Gap of a valence-bond solid of spins 2, 3/2, 5/2 and 3

An infinite chain repeats the sites A, B, C, D, of spins 2, 3/2, 5/2, 3. H = Σhᵢ has P(7/2) on AB, P(3) + P(4) on BC, 2P(7/2) + P(9/2) + P(11/2) on CD and P(3) + 3P(4) + P(5) on DA, where P(J) projects two neighbours on total spin J. Bound the bulk gap Δ.

All bounds are rounded outwards (lower ones down, upper ones up). The percentage width comes from the printed bounds, as does the percentage after “at least”, which is rounded down.

The ground state Ω has n = 1, 2, 3, 3 spin-½ singlets on AB, BC, CD, DA, which caps J at 5/2, 2, 5/2, 2, and is unique by the AKLT argument. With x = Sᵢ·Sᵢ₊₁:
AB: J = 1/2, 3/2, 5/2, 7/2 has x = −9/2, −3, −1/2, 3, so h = (2x + 9)(x + 3)(2x + 1)/630
BC: J = 1, 2, 3, 4 has x = −21/4, −13/4, −1/4, 15/4, so h = −(4x + 21)(4x + 13)(x − 5)/1260
CD: J = 1/2, 3/2, 5/2, 7/2, 9/2, 11/2 has x = −10, −17/2, −6, −5/2, 2, 15/2, so h = (x + 10)(2x + 17)(x + 6)(56x² − 562x + 1125)/453600
DA: J = 1, 2, 3, 4, 5 has x = −8, −6, −3, 1, 6, so h = −(x + 8)(x + 6)(x² + 14x − 135)/2520

Upper bounds. The single mode ΣuᵢSᵢᶻΩ is orthogonal to Ω. Sᵢᶻ raises a bond's total spin J by at most 1, so the bond costs K|uᵢ − uᵢ₊₁|², with K the product of the top J's probability, the mean squared matrix element and the first penalty. Correlations are ⟨SᵢᶻSⱼᶻ⟩ = (Sᵢ+1)(Sⱼ+1)/3 times −n/(n+2) for each bond between.
bond | J: probability | squared element | K | −n/(n+2)
AB | 1/2: 1/4, 3/2: 2/5, 5/2: 7/20 | 5/2 → 7/2: 8/21 | 2/15 | −1/3
BC | 1: 9/16, 2: 7/16 | 2 → 3: 32/45 | 14/45 | −1/2
CD | 1/2: 1/3, 3/2: 32/75, 5/2: 6/25 | 5/2 → 7/2: 10/7 | 24/35 | −3/5
DA | 1: 3/5, 2: 2/5 | 2 → 3: 6/5 | 12/25 | −3/5
For uᵢ = (−1)ⁱ a cell has energy 10144/1575 and squared norm 5495/141, so Δ ≤ 0.166. Multiplying uᵢ by 2, 2, 1, 1 on A, B, C, D changes these to 6298/525 and 14313/188, so Δ ≤ 0.158. Optimizing a plane wave that alters Ω's matrix-product tensors on 1, 2, 3 sites (29, 130, 604 parameters, 1 s) gives Δ ≤ 0.158, 0.121, 0.117 at a phase per cell of 0. On 2 sites, waves with Sᶻ = 0, 1, 2 give 0.121, 0.121, 0.330.

On three sites the penalized spins of the two bonds overlap by 6j symbols. The lowest sectors of h₁ + h₂ with several states in which both bonds can be penalized:
sites | total spin | bond spins | overlaps | least nonzero level
ABC | 2 | 7/2 × 3,4 | [[3√42/70,√10/70]] | (E − 1)(1225E² − 2450E + 1128) = 0, E = (35 − √97)/35
ABC | 3 | 7/2 × 3,4 | [[3√35/35,1/7]] | (E − 1)(245E² − 490E + 177) = 0, E = (35 − 2√85)/35
ABC | 4 | 7/2 × 3,4 | [[√231/21,√5/7]] | (E − 1)(147E² − 294E + 55) = 0, E = (21 − 2√69)/21
BCD | 2 | 3,4 × 7/2 | [[3√35/35], [1/7]] | (E − 1)(245E² − 735E + 354) = 0, E = 0.6027
BCD | 3 | 3,4 × 7/2,9/2 | [[√210/21,√231/42], [√66/21,√15/42]] | 2058E⁴ − 10290E³ + 15659E² − 8393E + 990 = 0, E = 0.1617
BCD | 4 | 3,4 × 7/2,9/2,11/2 | [[√462/63,23√33/198,1/√22], [√22/7,5√77/154,1/√462]] | 7938E⁴ − 47628E³ + 97599E² − 81852E + 23936 = 0, E = 0.7078
CDA | 3/2 | 7/2 × 3,4 | [[3√35/35,1/7]] | 245E³ − 1470E² + 2539E − 1062 = 0, E = 0.6145
CDA | 5/2 | 7/2,9/2 × 3,4,5 | [[29√210/630,13√2/42,√33/63], [√2310/126,√22/42,√3/126]] | 0.1518
CDA | 7/2 | 7/2,9/2,11/2 × 3,4,5 | [[√7/14,11√165/210,√110/35], [5√14/28,89√330/4620,4√55/385], [√2/6,√(3/770),1/√13860]] | 0.7338
DAB | 3/2 | 3 × 7/2 | [[√70/35]] | 35E² − 70E + 33 = 0, E = (35 − √70)/35
DAB | 5/2 | 3,4 × 7/2 | [[3√35/35], [1/7]] | 245E³ − 1225E² + 1637E − 531 = 0, E = 0.4806
DAB | 7/2 | 3,4,5 × 7/2 | [[√231/21], [√165/35], [1/√210]] | (E − 1)(490E³ − 2450E² + 2973E − 495) = 0, E = 0.1973
Over all sectors, listed or not, the nonzero levels are at least 0.2088 on ABC; 0.1617 on BCD; 0.1518 on CDA; 0.1973 on DAB. As H² ≥ Σ(hᵢ + hᵢ₊₁)² − Σhᵢ², and h² is at most its largest weight times h, H² ≥ γH holds with γ, set by DA, equal to 0.1518 + 0.1973 − 3, which is not positive.

Lower bounds. Let εₘ be the least nonzero level of m consecutive terms with open ends. Terms more than 1 apart commute, so their products are ≥ 0, and ‖h‖ ≤ 3. Squaring the block and adding its translates, as Knabe did, then gives Δ ≥ (mεₘ − 3)/(m − 1), which no length below makes positive. More flexibly, a semidefinite program makes Σᵢⱼhᵢhⱼ/(m − |i − j|) − γΣhᵢ/m + Y⊗1 − 1⊗Y ≥ 0 on the block, where Y acts on the excited states of m − 1 terms, within each total spin. Over all translates Y cancels and only distant products are missing, so H² ≥ γH and Δ ≥ γ.
m | largest matrix | εₘ ≥ | its total spin and sites | unknowns in Y | γ | seconds
2 | 5 | 0.1518 | 5/2, CDA | 9 | fails (≈ −0.84) | 0.08
3 | 18 | 0.1385 | 1, BCDA | 152 | fails (≈ −0.026) | 0.3
4 | 92 | 0.1347 | 5/2, BCDAB | 2752 | 0.103 | 9
5 | 462 | 0.1350 | 0, BCDABC | – | not run | 2

What mattered at m = 4. Each version of that inequality is limited by a worst block state (uncertified), whose products at distance 0, 1, … add up to about the best γ, in units of its energy. With Y = 0 it has <1, 27, 44, 29% of its energy on successive terms, whereas Y forces equal shares, on average over where the block starts.
version | % of its energy in the leading parts of h | products by distance | γ
Y = 0 | CD(7/2): 44, DA(3): 25, BC(3): 22, BC(4): 4, the rest: 5 | 1.515, −1.921, 0.224, 0.009 | none
no products beyond distance 1 | DA(3): 27, CD(7/2): 23, BC(3): 22, AB(7/2): 15, the rest: 13 | 1.313, −1.568 | none
full | DA(3): 31, BC(3): 23, CD(7/2): 21, AB(7/2): 18, the rest: 7 | 1.245, −1.338, 0.189, 0.007 | 0.103

So 0.103 ≤ Δ ≤ 0.117, a width of 12% of the upper bound. The bound from the best explicit u above is too high by at least 35%.